The minimal polynomial of five Pauli strings on two qubits

Each site has a spin ½ with Pauli matrices X, Y, Z, and a string is a product of these. Without writing a matrix, find the lowest eigenvalue E₀ of
  (a) H = X₁ + X₁Z₂ − Y₁Z₂ + X₁Y₂ + Z₁Y₂
  (b) H = −2X₁ − 2X₁Z₂ − 2Y₁Z₂ + 3X₁Y₂ − 3Z₁Y₂
  (c) H = −X₁ − 2X₁Z₂ + Y₁Z₂ + 3X₁Y₂ − Z₁Y₂
  (d) H = −3X₁ + X₁Z₂ + 4Y₁Z₂ − 4X₁Y₂ − 3Z₁Y₂

Bounds are rounded outwards (lower ones down, upper ones up). Percentages come from the rounded numbers as printed, and are rounded up.

(a) In H², only commuting pairs leave cross terms:
  2(X₁)(X₁Z₂) = 2Z₂
  2(X₁)(X₁Y₂) = 2Y₂
  2(X₁Z₂)(Z₁Y₂) = −2Y₁X₂
  2(−Y₁Z₂)(X₁Y₂) = 2Z₁X₂
  2(−Y₁Z₂)(Z₁Y₂) = −2X₁X₂
Multiplying on,
  H² = 5 + 2Z₂ + 2Y₂ − 2Y₁X₂ + 2Z₁X₂ − 2X₁X₂
  H³ = 9X₁ + 9X₁Z₂ − 9Y₁Z₂ + 9X₁Y₂ + 9Z₁Y₂ − 2Y₁ + 2Z₁ − 2Z₁Z₂ + 2Y₁Y₂ − 2X₂
  H⁴ = 45 + 20Z₂ + 20Y₂ − 20Y₁X₂ + 20Z₁X₂ − 20X₁X₂

Try H⁴ = a + bH + cH² + dH³. Four of the coefficients require
  Z₂: 2c = 20
  Y₁: −2d = 0
  constant: a + 5c = 45
  X₁: b + 9d = 0
The only solution is a = −5, b = 0, c = 10, d = 0, and it fits every string. No lower degree works, so the eigenvalues are exactly the roots of x⁴ − 10x² + 5. The largest x² is 5 + 2√5 ≈ 9.4721, so E₀ = −√(5 + 2√5).

For comparison, take the state (unnormalized, with Z = 1 on ↑):
  6|↑↑⟩ + (2 − i)|↑↓⟩ + (−5 + 3i)|↓↑⟩ + (−1 − 4i)|↓↓⟩ on sites 1 and 2, with ⟨X₁⟩ = −14/23, ⟨X₁Y₂⟩ = −25/46, ⟨X₁Z₂⟩ = −16/23, ⟨Y₁Z₂⟩ = 27/46, ⟨Z₁Y₂⟩ = −29/46
This gives ⟨H⟩ = −14/23 − 16/23 − 27/46 − 25/46 − 29/46 = −141/46 ≤ −3.0652. So −3.0777 ≤ E₀ ≤ −3.0776, and that state misses at most 0.41% of E₀.

(b) The cross terms are
  2(−2X₁)(−2X₁Z₂) = 8Z₂
  2(−2X₁)(3X₁Y₂) = −12Y₂
  2(−2X₁Z₂)(−3Z₁Y₂) = −12Y₁X₂
  2(−2Y₁Z₂)(3X₁Y₂) = 12Z₁X₂
  2(−2Y₁Z₂)(−3Z₁Y₂) = 12X₁X₂
Multiplying on,
  H² = 30 + 8Z₂ − 12Y₂ − 12Y₁X₂ + 12Z₁X₂ + 12X₁X₂
  H³ = −112X₁ − 112X₁Z₂ − 132Y₁Z₂ + 138X₁Y₂ − 138Z₁Y₂ − 16Y₁ + 36Z₁ − 36Z₁Z₂ − 24Y₁Y₂ − 24X₂
  H⁴ = 1540 + 480Z₂ − 720Y₂ − 720Y₁X₂ + 720Z₁X₂ + 720X₁X₂

Try H⁴ = a + bH + cH² + dH³. Four of the coefficients require
  Z₂: 8c = 480
  Y₁: −16d = 0
  constant: a + 30c = 1540
  X₁: −2b − 112d = 0
The only solution is a = −260, b = 0, c = 60, d = 0, which fits every string and gives x⁴ − 60x² + 260. The largest x² is 30 + 8√10 ≈ 55.2982, so E₀ = −√(30 + 8√10).

For comparison, take the state:
  7|↑↑⟩ + (3 + i)|↑↓⟩ + (6 + 4i)|↓↑⟩ + (2 − 6i)|↓↓⟩ on sites 1 and 2, with ⟨X₁⟩ = ⟨X₁Z₂⟩ = 84/151, ⟨X₁Y₂⟩ = −96/151, ⟨Y₁Z₂⟩ = 96/151, ⟨Z₁Y₂⟩ = 102/151
This gives ⟨H⟩ = −2·(84/151) − 2·(84/151) − 2·(96/151) + 3·(−96/151) − 3·(102/151) = −1122/151 ≤ −7.4304. So −7.4363 ≤ E₀ ≤ −7.4362, and that state misses at most 0.080% of E₀.

(c) The cross terms are
  2(−X₁)(−2X₁Z₂) = 4Z₂
  2(−X₁)(3X₁Y₂) = −6Y₂
  2(−2X₁Z₂)(−Z₁Y₂) = −4Y₁X₂
  2(Y₁Z₂)(3X₁Y₂) = −6Z₁X₂
  2(Y₁Z₂)(−Z₁Y₂) = −2X₁X₂
Multiplying on,
  H² = 16 + 4Z₂ − 6Y₂ − 4Y₁X₂ − 6Z₁X₂ − 2X₁X₂
  H³ = −42X₁ − 40X₁Z₂ + 36Y₁Z₂ + 60X₁Y₂ − 26Z₁Y₂ + 4Y₁ + 6Z₁ − 12Z₁Z₂ + 12Y₁Y₂ + 2X₂
  H⁴ = 364 + 128Z₂ − 192Y₂ − 128Y₁X₂ − 192Z₁X₂ − 64X₁X₂

Try H⁴ = a + bH + cH² + dH³. Four of the coefficients require
  Z₂: 4c = 128
  Y₁: 4d = 0
  constant: a + 16c = 364
  X₁: −b − 42d = 0
The only solution is a = −148, b = 0, c = 32, d = 0, which fits every string and gives x⁴ − 32x² + 148. The largest x² is 16 + 6√3 ≈ 26.3923, so E₀ = −√(16 + 6√3).

For comparison, take the state:
  7|↑↑⟩ + (−3 − i)|↑↓⟩ + (6 − 3i)|↓↑⟩ − 6i|↓↓⟩ on sites 1 and 2, with ⟨X₁⟩ = 24/35, ⟨X₁Y₂⟩ = −57/70, ⟨X₁Z₂⟩ = 18/35, ⟨Y₁Z₂⟩ = −39/70, ⟨Z₁Y₂⟩ = 29/70
This gives ⟨H⟩ = −24/35 − 2·(18/35) − 39/70 + 3·(−57/70) − 29/70 = −359/70 ≤ −5.1285. So −5.1374 ≤ E₀ ≤ −5.1373, and that state misses at most 0.18% of E₀.

(d) The cross terms are
  2(−3X₁)(X₁Z₂) = −6Z₂
  2(−3X₁)(−4X₁Y₂) = 24Y₂
  2(X₁Z₂)(−3Z₁Y₂) = 6Y₁X₂
  2(4Y₁Z₂)(−4X₁Y₂) = 32Z₁X₂
  2(4Y₁Z₂)(−3Z₁Y₂) = −24X₁X₂
Multiplying on,
  H² = 51 − 6Z₂ + 24Y₂ + 6Y₁X₂ + 32Z₁X₂ − 24X₁X₂
  H³ = −255X₁ + 87X₁Z₂ + 404Y₁Z₂ − 404X₁Y₂ − 255Z₁Y₂ − 24Y₁ − 72Z₁ − 24Z₁Z₂ + 32Y₁Y₂ + 72X₂
  H⁴ = 4849 − 612Z₂ + 2448Y₂ + 612Y₁X₂ + 3264Z₁X₂ − 2448X₁X₂

Try H⁴ = a + bH + cH² + dH³. Four of the coefficients require
  Z₂: −6c = −612
  Y₁: −24d = 0
  constant: a + 51c = 4849
  X₁: −3b − 255d = 0
The only solution is a = −353, b = 0, c = 102, d = 0, which fits every string and gives x⁴ − 102x² + 353. The largest x² is 51 + 2√562 ≈ 98.4131, so E₀ = −√(51 + 2√562).

For comparison, take the state:
  (3 − 6i)|↑↑⟩ + 7|↑↓⟩ + (−3 − 4i)|↓↑⟩ + (4 + 5i)|↓↓⟩ on sites 1 and 2, with ⟨X₁⟩ = 43/80, ⟨X₁Y₂⟩ = 67/80, ⟨X₁Z₂⟩ = −13/80, ⟨Y₁Z₂⟩ = −13/16, ⟨Z₁Y₂⟩ = 41/80
This gives ⟨H⟩ = −3·(43/80) − 13/80 + 4·(−13/16) − 4·(67/80) − 3·(41/80) = −9.9125. So −9.9204 ≤ E₀ ≤ −9.9203, and that state misses at most 0.080% of E₀.